# Superexchange as a rigorous lower bound: 5 electrons in 4 orbitals of the radical cation of fulminic acid

CHNO⁺, the radical cation of fulminic acid (SMILES C#[N+][O-]). Bond lengths in Å: C–N 1.18; N–O 1.14. We keep 5 electrons in 4 atom-centred combinations of ROHF/6-31G orbitals of the doublet, and freeze the other 16. They are 1 = sp(O), 2 = p(C), 3 = p(N), 4 = p(O). Only the Coulomb integrals (pp|qq) and the larger exchange integrals (pq|pq) are kept, and the mean field of the others is included in h.

H = Σ h_pq E_pq + ½ Σ (pq|rs) (E_pq E_rs − δ_qr E_ps), where E_pq = a†_p↑ a_q↑ + a†_p↓ a_q↓. It is defined by these rounded integrals, in millihartree, with h_pq = h_qp and (pq|rs) = (qp|rs) = (rs|pq). Any others are zero.
h11 = −3544, h22 = −1654, h33 = −2556, h44 = −3183, h23 = −182, h24 = 32, h34 = −189
(11|11) = 891, (11|22) = 199, (11|33) = 352, (11|44) = 790, (22|22) = 638, (22|33) = 374, (22|44) = 214, (33|33) = 792, (33|44) = 400, (44|44) = 863
(14|14) = 137

Proved bounds are rounded outwards, and the gaps between them come from the printed numbers. Means, estimates and other approximate numbers below are rounded one at a time, so a list of them can miss its exact total in the last digit, and one that shows as zero may just be small. The bounds and gains that are used to compare choices come from unrounded coefficients, so a proof with rounded ones can differ from them. Choices that are combined are tuned again together, so their gains do not simply add.

The aim is to bound the lowest energy E of 5 electrons from below, starting from the limit of weak hopping. Write n_p = E_pp, T_pq = E_pq + E_qp and S_p for the spin in orbital p, with numbers in place of subscripts, as in T12.

## Charges, spins and hops

An exchange integral K = (pq|pq) contributes −2K S_p·S_q − ½ K n_p n_q, and also moves a pair between the occupations (n_p, n_q) = (2, 0) and (0, 2) with the amplitude K. Adding K to the energy of each of those two makes that pair hopping a square. Dropping these squares leaves
H ≥ D − 182 T23 + 32 T24 − 189 T34 − 274 S1·S4,
where D depends only on the occupations. It is Σ h_pp n_p, plus (pp|pp) for each doubly occupied orbital, plus ((pp|qq) − ½ K) n_p n_q for each p < q, less K where they hold (2, 0) or (0, 2).

Writing the occupations of orbitals 1 to 4 in a row, D is lowest for 2111, where it is −10057. If the hops t T_pq between two singly occupied orbitals lead to occupations that are higher by Δ and Δ′, second-order perturbation theory lowers their singlet by J ≈ 2t²/Δ + 2t²/Δ′. That is Anderson's superexchange, which is an estimate and not a bound.

| hop | t | rise in D | estimated J |
| --- | --- | --- | --- |
| T23 | −182 | 674 (to 2201), 8 (to 2021) | 8379.3 |
| T24 | 32 | 745 (to 2210), 191 (to 2012) | 13.5 |
| T34 | −189 | 303 (to 2120), 415 (to 2102) | 407.9 |

## A trial state

H is small enough to diagonalize numerically, so we use the ground state to choose the total spin and up to six ways to pair the spins. Start from a spin state Φ with the occupations 2111, creating the electrons in the order of their orbitals. A bracket [pq] means that the spins of p and q are ↑↓ − ↓↑, and any other lone spin is up. Then mix in the hops, with amplitudes that are tuned between 0 and twice the estimate −t/Δ, but no larger than 1 in size, and rounded:
Φ = 5[23] − 2[24]
X = 0.26 E23 + E32 − 0.01 E24 − 0.24 E42 + 0.44 E34 + 0.54 E43
ψ = (1 + X + X²/2) Φ
Summing exactly over its determinants gives, for the main couplings and hops,
⟨S2·S3⟩ ≈ −0.29
⟨T23⟩ ≈ 1.41, ⟨T34⟩ ≈ 1.02
The hops contribute −453.77 to its energy and the rest of H −9985.26, both rounded up, so E ≤ −10439.0.

## Completing the square on each hop

When orbitals p and q hold two electrons, T_pq connects only their singlet |s⟩ to |20⟩ and |02⟩, each with the amplitude √2. For any α, α′ > 0 take the vectors x = α|20⟩ + √2 t|s⟩ and y = α′|02⟩ + √2 t|s⟩. The nonnegative operator xx†/α + yy†/α′ is then that part of t T_pq, plus α|20⟩⟨20| + α′|02⟩⟨02| + J|s⟩⟨s|. When they hold one or three electrons, T_pq has the eigenvalues ±1, so t T_pq + |t| ≥ 0. Altogether,
t T_pq ≥ −F(n_p, n_q) − J |s⟩⟨s|, with J = 2t²/α + 2t²/α′,
where F(2, 0) = α, F(0, 2) = α′, F = |t| when n_p + n_q is odd, and F = 0 otherwise. On singly occupied orbitals |s⟩⟨s| = ¼ − S_p·S_q.

A larger α gives a smaller J, but it is taken from the energy of the ionic occupations, which mustn't sink below the rest. So α can be about Δ, less |t| for each other hop that the transfer leaves with an odd number of electrons, plus the spin energy that the transfer destroys. Occupations with two transfers limit the sum of two α, and at a fixed sum, Σ t²/α is least with each α in proportion to |t|. These values were tuned numerically, and each J is rounded up. To allow for rounding, the tuning for a proof keeps 1.5 millihartree to spare on all the occupations but those of Φ.

| hop | Σ of the sizes of the other hops at its ends | α | α′ | J |
| --- | --- | --- | --- | --- |
| T23 | 221 | 836 | 240 | 355.3 |
| T24 | 371 | 827 | 273 | 10 |
| T34 | 214 | 542 | 654 | 241.1 |

Now H is at least D − Σ F plus spin terms. These are −J/4 for each hop whose orbitals are both singly occupied, and the Heisenberg model
−274 S1·S4 + 355.3 S2·S3 + 10 S2·S4 + 241.1 S3·S4

## Bounding the spins

In 2111 only orbitals 2, 3 and 4 have spins, so concentrate on the couplings among those, and bound each of the others by itself. Each S_p·S_q lies between −¾ and ¼, which gives about −454.8. But a spin can't satisfy all its couplings at once, so split the model into clusters and bound each whole. Three spins with the couplings a, b and c have their lowest doublet at −(a + b + c)/4 − ½ √(a² + b² + c² − ab − bc − ca), because adding (a + b + c)/4 leaves an operator whose square is constant on doublets.

- 355.3 S2·S3 + 10 S2·S4 + 241.1 S3·S4 has a, b, c = 355.3, 10, 241.1, so the lowest doublet is near −303.9 and the state with all spins up near 151.6. It is at least −304.

With −J/4 for each hop between lone spins, summed and rounded down, the spin terms in 2111 are at least −304 − 151.6 = −455.6.

## Checking the occupations

An empty or doubly occupied orbital has no spin, so it drops out of its clusters, and what is left of each is bounded in the same way, rounding down. What remains is a classical problem: to find the lowest total among the 16 ways to occupy the orbitals. The closest contenders are these.

| occupations | D − D(2111) | Σ F | spin terms, at least | total |
| --- | --- | --- | --- | --- |
| 2111 | 0 | 0 | −455.6 | −455.6 |
| 2021 | 8 | 461 | 0 | −453 |
| 2012 | 191 | 644 | 0 | −453 |
| 2120 | 303 | 756 | 0 | −453 |
| 2102 | 415 | 868 | 0 | −453 |
| 2210 | 745 | 1198 | 0 | −453 |
| 1202 | 1037 | 1490 | 0 | −453 |

The other 9 have totals of at least −383. Hence E ≥ −10057 − 455.6 = −10512.6.

The lower bound is at most 73.6 below the upper bound. Evaluating each nonnegative part in ψ shows where that slack lies.

| part | slack |
| --- | --- |
| the squares for T23 | 12.5 |
| the squares for T24 | 29.7 |
| the squares for T34 | 21.6 |
| the squares for pair hopping | 6.4 |
| the bounds on the spin terms | 0.8 |
| occupations whose total isn't the lowest | 2.6 |

## Letting α depend on the other orbitals

A transfer can cost much less once other electrons have moved, and a single α has to respect the cheapest case. The least rise in D for each of the main hops between lone spins, first from 2111 and then from any occupations with one electron at each of its ends, is: T23, 8 and 8; T24, 191 and −305.5; T34, 303 and −114.5.

The other orbitals' occupations commute with T_pq, so its squares may depend on them. When they differ from those in 2111, use other values β and β′ in place of α and α′. The singlet then costs 2t²/β + 2t²/β′, and any excess over J, rounded up, becomes F(1, 1).

With everything optimized again and nothing rounded, the bound would be about −10511.1 without any β. From there, using β for one hop would gain (computed, not proved): T23, 2.3; T24, 0.0; T34, 2.3. Doing it for all of these would gain 2.3. That is too little of the gap of 73.6 to be worth a second proof.

## Result

So −10512.6 ≤ E ≤ −10439.0 is proved for this Hamiltonian. The window is 73.6 millihartree wide. Diagonalizing in floating point gives E ≈ −10440.8, which isn't part of the proof.

# The same method for 5 electrons in 4 orbitals of the radical cation of fulminic acid with its N–O bond stretched to 1.30 Å

CHNO⁺, the radical cation of fulminic acid (SMILES C#[N+][O-]), with its N–O bond stretched from 1.14 to 1.30 Å. Bond lengths in Å: C–N 1.18. We keep 5 electrons in 4 atom-centred combinations of ROHF/6-31G orbitals of the doublet, and freeze the other 16. They are 1 = s(O), 2 = p(C), 3 = p(N), 4 = p(O). Only the Coulomb integrals (pp|qq) and the larger exchange integrals (pq|pq) are kept, and the mean field of the others is included in h.

H = Σ h_pq E_pq + ½ Σ (pq|rs) (E_pq E_rs − δ_qr E_ps), where E_pq = a†_p↑ a_q↑ + a†_p↓ a_q↓. It is defined by these rounded integrals, in millihartree, with h_pq = h_qp and (pq|rs) = (qp|rs) = (rs|pq). Any others are zero.
h11 = −3554, h22 = −1648, h33 = −2429, h44 = −3083, h23 = −181, h24 = 22, h34 = −132
(11|11) = 861, (11|22) = 191, (11|33) = 332, (11|44) = 796, (22|22) = 641, (22|33) = 371, (22|44) = 202, (33|33) = 777, (33|44) = 364, (44|44) = 860
(14|14) = 151

The aim is to bound the lowest energy E of 5 electrons from below, starting from the limit of weak hopping.

## Charges, spins and hops

An exchange integral K = (pq|pq) contributes −2K S_p·S_q − ½ K n_p n_q, and also moves a pair between the occupations (n_p, n_q) = (2, 0) and (0, 2) with the amplitude K. Adding K to the energy of each of those two makes that pair hopping a square. Dropping these squares leaves
H ≥ D − 181 T23 + 22 T24 − 132 T34 − 302 S1·S4,
where D depends only on the occupations. It is Σ h_pp n_p, plus (pp|pp) for each doubly occupied orbital, plus ((pp|qq) − ½ K) n_p n_q for each p < q, less K where they hold (2, 0) or (0, 2).

Writing the occupations of orbitals 1 to 4 in a row, D is lowest for 2111, where it is −9983.

| hop | t | rise in D | estimated J |
| --- | --- | --- | --- |
| T23 | −181 | 607 (to 2201), 69 (to 2021) | 1057.5 |
| T24 | 22 | 671 (to 2210), 275 (to 2012) | 5.0 |
| T34 | −132 | 308 (to 2120), 450 (to 2102) | 190.6 |

## A trial state

H is small enough to diagonalize numerically, so we use the ground state to choose the total spin and up to six ways to pair the spins. Start from a spin state Φ with the occupations 2111, creating the electrons in the order of their orbitals. A bracket [pq] means that the spins of p and q are ↑↓ − ↓↑, and any other lone spin is up. Then mix in the hops, with amplitudes that are tuned between 0 and twice the estimate −t/Δ, and rounded:
Φ = 10[23] − 3[24]
X = 0.33 E23 + 0.9 E32 − 0.06 E24 + 0.28 E34 + 0.34 E43
ψ = (1 + X + X²/2) Φ
Summing exactly over its determinants gives, for the main couplings and hops,
⟨S2·S3⟩ ≈ −0.39, ⟨S3·S4⟩ ≈ −0.14
⟨T23⟩ ≈ 1.64, ⟨T34⟩ ≈ 0.68
The hops contribute −387.0 to its energy and the rest of H −9904.0, both rounded up, so E ≤ −10291.0.

## Completing the square on each hop

These values were tuned numerically, and each J is rounded up.

| hop | Σ of the sizes of the other hops at its ends | α | α′ | J |
| --- | --- | --- | --- | --- |
| T23 | 154 | 814 | 276 | 317.9 |
| T24 | 313 | 719 | 323 | 4.4 |
| T34 | 203 | 466 | 608 | 132.1 |

Now H is at least D − Σ F plus spin terms. These are −J/4 for each hop whose orbitals are both singly occupied, and the Heisenberg model
−302 S1·S4 + 317.9 S2·S3 + 4.4 S2·S4 + 132.1 S3·S4

## Bounding the spins

In 2111 only orbitals 2, 3 and 4 have spins, so concentrate on the couplings among those, and bound each of the others by itself. Each S_p·S_q lies between −¾ and ¼, which gives about −340.8. But a spin can't satisfy all its couplings at once, so split the model into clusters and bound each whole.

- 317.9 S2·S3 + 4.4 S2·S4 + 132.1 S3·S4 has a, b, c = 317.9, 4.4, 132.1, so the lowest doublet is near −250.1 and the state with all spins up near 113.6. It is at least −250.2.

With −J/4 for each hop between lone spins, summed and rounded down, the spin terms in 2111 are at least −250.2 − 113.6 = −363.8.

## Checking the occupations

What remains is a classical problem: to find the lowest total among the 16 ways to occupy the orbitals. The closest contenders are these.

| occupations | D − D(2111) | Σ F | spin terms, at least | total |
| --- | --- | --- | --- | --- |
| 2111 | 0 | 0 | −363.8 | −363.8 |
| 2021 | 69 | 430 | 0 | −361 |
| 2012 | 275 | 636 | 0 | −361 |
| 2120 | 308 | 669 | 0 | −361 |
| 2102 | 450 | 811 | 0 | −361 |
| 2201 | 607 | 968 | 0 | −361 |
| 2210 | 671 | 1032 | 0 | −361 |

The other 9 have totals of at least −323. Hence E ≥ −9983 − 363.8 = −10346.8.

The lower bound is at most 55.8 below the upper bound.

| part | slack |
| --- | --- |
| the squares for T23 | 6.2 |
| the squares for T24 | 19.6 |
| the squares for T34 | 24.3 |
| the squares for pair hopping | 4.1 |
| the bounds on the spin terms | 0.4 |
| occupations whose total isn't the lowest | 1.2 |

## Letting α depend on the other orbitals

The least rise in D for each of the main hops between lone spins, first from 2111 and then from any occupations with one electron at each of its ends, is: T23, 69 and 69; T24, 275 and −261.5; T34, 308 and −107.5.

The other orbitals' occupations commute with T_pq, so its squares may depend on them. When they differ from those in 2111, use other values β and β′ in place of α and α′.

With everything optimized again and nothing rounded, the bound would be about −10345.3 without any β. From there, using β for one hop would gain (computed, not proved): T23, 0.0; T24, 0.0; T34, 0.0. Doing it for all of these would gain 0.0. That is too little of the gap of 55.8 to be worth a second proof.

## Result

So −10346.8 ≤ E ≤ −10291.0 is proved for this Hamiltonian. The window is 55.8 millihartree wide. Diagonalizing in floating point gives E ≈ −10291.6, which isn't part of the proof.

# The same method for 5 electrons in 4 orbitals of the radical cation of fulminic acid with its N–O bond stretched to 2.00 Å

CHNO⁺, the radical cation of fulminic acid (SMILES C#[N+][O-]), with its N–O bond stretched from 1.14 to 2.00 Å. Bond lengths in Å: C–N 1.18. We keep 5 electrons in 4 atom-centred combinations of ROHF/6-31G orbitals of the doublet, and freeze the other 16. They are 1 = s(O), 2 = p(C), 3 = p(N), 4 = p(O). Only the Coulomb integrals (pp|qq) and the larger exchange integrals (pq|pq) are kept, and the mean field of the others is included in h.

H = Σ h_pq E_pq + ½ Σ (pq|rs) (E_pq E_rs − δ_qr E_ps), where E_pq = a†_p↑ a_q↑ + a†_p↓ a_q↓. It is defined by these rounded integrals, in millihartree, with h_pq = h_qp and (pq|rs) = (qp|rs) = (rs|pq). Any others are zero.
h11 = −3616, h22 = −1504, h33 = −1998, h44 = −2999, h23 = −181, h24 = 3, h34 = −26
(11|11) = 824, (11|22) = 160, (11|33) = 254, (11|44) = 819, (22|22) = 638, (22|33) = 366, (22|44) = 161, (33|33) = 755, (33|44) = 255, (44|44) = 881
(14|14) = 167

The aim is to bound the lowest energy E of 5 electrons from below, starting from the limit of weak hopping.

## Charges, spins and hops

An exchange integral K = (pq|pq) contributes −2K S_p·S_q − ½ K n_p n_q, and also moves a pair between the occupations (n_p, n_q) = (2, 0) and (0, 2) with the amplitude K. Adding K to the energy of each of those two makes that pair hopping a square. Dropping these squares leaves
H ≥ D − 181 T23 + 3 T24 − 26 T34 − 334 S1·S4,
where D depends only on the occupations. It is Σ h_pp n_p, plus (pp|pp) for each doubly occupied orbital, plus ((pp|qq) − ½ K) n_p n_q for each p < q, less K where they hold (2, 0) or (0, 2).

Writing the occupations of orbitals 1 to 4 in a row, D is lowest for 2111, where it is −9828.

| hop | t | rise in D | estimated J |
| --- | --- | --- | --- |
| T23 | −181 | 484 (to 2201), 177 (to 2021) | 505.6 |
| T24 | 3 | 765 (to 2210), 265 (to 2012) | 0.1 |
| T34 | −26 | 576 (to 2120), 383 (to 2102) | 5.9 |

## A trial state

H is small enough to diagonalize numerically, so we use the ground state to choose the total spin and up to six ways to pair the spins. Start from a spin state Φ with the occupations 2111, creating the electrons in the order of their orbitals. A bracket [pq] means that the spins of p and q are ↑↓ − ↓↑, and any other lone spin is up. Then mix in the hops, with amplitudes that are tuned between 0 and twice the estimate −t/Δ, and rounded:
Φ = [23]
X = 0.36 E23 + 0.62 E32 + 0.05 E34 + 0.08 E43
ψ = (1 + X + X²/2) Φ
Summing exactly over its determinants gives, for the main couplings and hops,
⟨S2·S3⟩ ≈ −0.50
⟨T23⟩ ≈ 1.81
The hops contribute −330.8 to its energy and the rest of H −9743.5, both rounded up, so E ≤ −10074.3.

## Completing the square on each hop

These values were tuned numerically, and each J is rounded up.

| hop | Σ of the sizes of the other hops at its ends | α | α′ | J |
| --- | --- | --- | --- | --- |
| T23 | 29 | 709 | 402 | 255.5 |
| T24 | 207 | 377 | 312 | 0.2 |
| T34 | 184 | 646 | 453 | 5.1 |

Now H is at least D − Σ F plus spin terms. These are −J/4 for each hop whose orbitals are both singly occupied, and the Heisenberg model
−334 S1·S4 + 255.5 S2·S3 + 0.2 S2·S4 + 5.1 S3·S4

## Bounding the spins

In 2111 only orbitals 2, 3 and 4 have spins, so concentrate on the couplings among those, and bound each of the others by itself. Each S_p·S_q lies between −¾ and ¼, which gives about −195.6. But a spin can't satisfy all its couplings at once, so split the model into clusters and bound each whole.

- 255.5 S2·S3 + 0.2 S2·S4 + 5.1 S3·S4 has a, b, c = 255.5, 0.2, 5.1, so the lowest doublet is near −191.6 and the state with all spins up near 65.2. It is at least −191.7.

With −J/4 for each hop between lone spins, summed and rounded down, the spin terms in 2111 are at least −191.7 − 65.2 = −256.9.

## Checking the occupations

What remains is a classical problem: to find the lowest total among the 16 ways to occupy the orbitals. The closest contenders are these.

| occupations | D − D(2111) | Σ F | spin terms, at least | total |
| --- | --- | --- | --- | --- |
| 2111 | 0 | 0 | −256.9 | −256.9 |
| 2021 | 177 | 431 | 0 | −254 |
| 2012 | 265 | 519 | 0 | −254 |
| 2102 | 383 | 637 | 0 | −254 |
| 2201 | 484 | 738 | 0 | −254 |
| 2120 | 576 | 830 | 0 | −254 |

The other 10 have totals of at least −2. Hence E ≥ −9828 − 256.9 = −10084.9.

The lower bound is at most 10.6 below the upper bound.

| part | slack |
| --- | --- |
| the squares for T23 | 0.4 |
| the squares for the weaker hops | 9.0 |
| the squares for pair hopping | 0.1 |
| the bounds on the spin terms | 0.0 |
| occupations whose total isn't the lowest | 1.0 |
| rounding of the total and of the rows above | 0.1 |

## Letting α depend on the other orbitals

The least rise in D for each of the main hops between lone spins, first from 2111 and then from any occupations with one electron at each of its ends, is: T23, 177 and 177; T24, 265 and −421.5; T34, 383 and −303.5.

The other orbitals' occupations commute with T_pq, so its squares may depend on them. When they differ from those in 2111, use other values β and β′ in place of α and α′.

With everything optimized again and nothing rounded, the bound would be about −10083.8 without any β. From there, using β for one hop would gain (computed, not proved): T23, 0.0; T24, 0.0; T34, 0.0. Doing it for all of these would gain 0.0. That is too little of the gap of 10.6 to be worth a second proof.

## Result

So −10084.9 ≤ E ≤ −10074.3 is proved for this Hamiltonian. The window is 10.6 millihartree wide. Diagonalizing in floating point gives E ≈ −10074.3, which isn't part of the proof.

# The same method for one C–C π bond and one C–C σ bond of thymine with its C1–C2 bond stretched to 2.85 Å

Thymine (C₅H₆N₂O₂, SMILES Cc1c[nH]c(=O)[nH]c1=O, with its heavy atoms numbered from the left), with its C1–C2 bond stretched from 1.49 to 2.85 Å. Bond lengths in Å: C2–C3 1.34. We keep 4 electrons in 4 atom-centred combinations of RHF/6-31G orbitals, and freeze the other 62. They are 1 = p(C1→C2), 2 = sp(C2→C1), 3 = pz(C2), 4 = pz(C3). Only the Coulomb integrals (pp|qq) and the larger exchange integrals (pq|pq) are kept, and the mean field of the others is included in h.

H = Σ h_pq E_pq + ½ Σ (pq|rs) (E_pq E_rs − δ_qr E_ps), where E_pq = a†_p↑ a_q↑ + a†_p↓ a_q↓. It is defined by these rounded integrals, in units of 10 millihartree, with h_pq = h_qp and (pq|rs) = (qp|rs) = (rs|pq). Any others are zero.
h11 = −103, h22 = −163, h33 = −152, h44 = −115, h12 = −9, h34 = −17
(11|11) = 58, (11|22) = 26, (11|33) = 21, (11|44) = 16, (22|22) = 64, (22|33) = 52, (22|44) = 29, (33|33) = 58, (33|44) = 32, (44|44) = 59
(23|23) = 5

The aim is to bound the lowest energy E of 4 electrons from below, starting from the limit of weak hopping.

## Charges, spins and hops

An exchange integral K = (pq|pq) contributes −2K S_p·S_q − ½ K n_p n_q, and also moves a pair between the occupations (n_p, n_q) = (2, 0) and (0, 2) with the amplitude K. Adding K to the energy of each of those two makes that pair hopping a square. Dropping these squares leaves
H ≥ D − 9 T12 − 17 T34 − 10 S2·S3,
where D depends only on the occupations. It is Σ h_pp n_p, plus (pp|pp) for each doubly occupied orbital, plus ((pp|qq) − ½ K) n_p n_q for each p < q, less K where they hold (2, 0) or (0, 2).

Writing the occupations of orbitals 1 to 4 in a row, D is lowest for 1111, where it is −359.5.

| hop | t | rise in D | estimated J |
| --- | --- | --- | --- |
| T12 | −9 | 50.5 (to 2011), 19.5 (to 0211) | 11.52 |
| T34 | −17 | 14.5 (to 1120), 38.5 (to 1102) | 54.88 |

## A trial state

H is small enough to diagonalize numerically, so we use the ground state to choose the total spin and up to six ways to pair the spins. Start from a spin state Φ with the occupations 1111, creating the electrons in the order of their orbitals. A bracket [pq] means that the spins of p and q are ↑↓ − ↓↑. Then mix in the hops, with amplitudes that are tuned between 0 and twice the estimate −t/Δ, and rounded:
Φ = 5[12][34] + [13][24]
X = 0.18 E12 + 0.35 E21 + 0.54 E34 + 0.34 E43
ψ = (1 + X + X²/2) Φ
Summing exactly over its determinants gives, for the main couplings and hops,
⟨S1·S2⟩ ≈ −0.63, ⟨S2·S3⟩ ≈ 0.05, ⟨S3·S4⟩ ≈ −0.52
⟨T12⟩ ≈ 1.35, ⟨T34⟩ ≈ 1.75
The hops contribute −41.84 to its energy and the rest of H −349.47, both rounded up, so E ≤ −391.31.

## Completing the square on each hop

These values were tuned numerically, and each J is rounded up.

| hop | Σ of the sizes of the other hops at its ends | α | α′ | J |
| --- | --- | --- | --- | --- |
| T12 | 0 | 39 | 27 | 10.16 |
| T34 | 0 | 41 | 46 | 26.67 |

Now H is at least D − Σ F plus spin terms. These are −J/4 for each hop whose orbitals are both singly occupied, and the Heisenberg model
10.16 S1·S2 − 10 S2·S3 + 26.67 S3·S4

## Bounding the spins

Each S_p·S_q lies between −¾ and ¼, which gives about −30.12. But a spin can't satisfy all its couplings at once, so split the model into clusters and bound each whole. The formula for three spins also gives the lowest singlet of four spins, with a, b, c = J12 + J34, J13 + J24, J14 + J23 in terms of their couplings. Every level of four spins that isn't a singlet appears among the four states with one spin down.

- 10.16 S1·S2 − 10 S2·S3 + 26.67 S3·S4 has a, b, c = 36.83, 0, −10, so the lowest singlet is near −28.07, the lowest state with one spin down near −18.14 and the state with all spins up near 6.71. It is at least −28.07.

With −J/4 for each hop between lone spins, summed and rounded down, the spin terms in 1111 are at least −28.07 − 9.21 = −37.28.

## Checking the occupations

What remains is a classical problem: to find the lowest total among the 19 ways to occupy the orbitals. The closest contenders are these.

| occupations | D − D(1111) | Σ F | spin terms, at least | total |
| --- | --- | --- | --- | --- |
| 1111 | 0 | 0 | −37.28 | −37.28 |
| 1120 | 14.5 | 41 | −10.16 | −36.66 |
| 0211 | 19.5 | 27 | −26.68 | −34.18 |
| 0202 | 37.5 | 73 | 0 | −35.5 |
| 2020 | 44.5 | 80 | 0 | −35.5 |

The other 14 have totals of at least −25.5. Hence E ≥ −359.5 − 37.28 = −396.78.

The lower bound is at most 5.47 below the upper bound.

| part | slack |
| --- | --- |
| the squares for T12 | 0.96 |
| the squares for T34 | 1.40 |
| the squares for pair hopping | 0.13 |
| the bounds on the spin terms | 0.01 |
| occupations whose total isn't the lowest | 2.97 |

## Letting α depend on the other orbitals

The least rise in D for each of the main hops between lone spins, first from 1111 and then from any occupations with one electron at each of its ends, is: T12, 19.5 and −1; T34, 14.5 and −6.

The other orbitals' occupations commute with T_pq, so its squares may depend on them. When they differ from those in 1111, use other values β and β′ in place of α and α′.

With everything optimized again and nothing rounded, the bound would be about −396.25 without any β. From there, using β for one hop would gain (computed, not proved): T12, 1.60; T34, 2.18. Doing it for all of these would gain 2.88. A hop can help with others though not alone, so start from all of them, and leave out each in turn, smallest gain first, if nine tenths of that total remains. Do it for T12 and T34.

| hop | α | α′ | J | β, β′ and F(1, 1) |
| --- | --- | --- | --- | --- |
| T12 | 57 | 26 | 9.08 | 33, 30, 1.23 |
| T34 | 38 | 62 | 24.54 | 45, 41, 2.41 |

The clusters become
- 9.08 S1·S2 − 10 S2·S3 + 24.54 S3·S4 has a, b, c = 33.62, 0, −10, so the lowest singlet is near −25.69, the lowest state with one spin down near −16.85 and the state with all spins up near 5.91. It is at least −25.7.

With −J/4 for each hop between lone spins, summed and rounded down, the spin terms in 1111 are at least −25.7 − 8.41 = −34.11.

| occupations | D − D(1111) | Σ F | spin terms, at least | total |
| --- | --- | --- | --- | --- |
| 1111 | 0 | 0 | −34.11 | −34.11 |
| 1120 | 14.5 | 39.23 | −9.08 | −33.81 |
| 0211 | 19.5 | 28.41 | −24.55 | −33.46 |
| 0202 | 37.5 | 71 | 0 | −33.5 |
| 1102 | 38.5 | 63.23 | −9.08 | −33.81 |
| 2020 | 44.5 | 78 | 0 | −33.5 |
| 2011 | 50.5 | 59.41 | −24.55 | −33.46 |

The other 12 have totals of at least −25.5. Hence E ≥ −359.5 − 34.11 = −393.61.

The lower bound is at most 2.30 below the upper bound.

| part | slack |
| --- | --- |
| the squares for T12 | 0.66 |
| the squares for T34 | 0.75 |
| the squares for pair hopping | 0.13 |
| the bounds on the spin terms | 0.01 |
| occupations whose total isn't the lowest | 0.74 |
| rounding of the total and of the rows above | 0.01 |

## Result

So −393.61 ≤ E ≤ −391.31 is proved for this Hamiltonian. The window is 2.30 wide (about 23 millihartree). Diagonalizing in floating point gives E ≈ −392.37, which isn't part of the proof.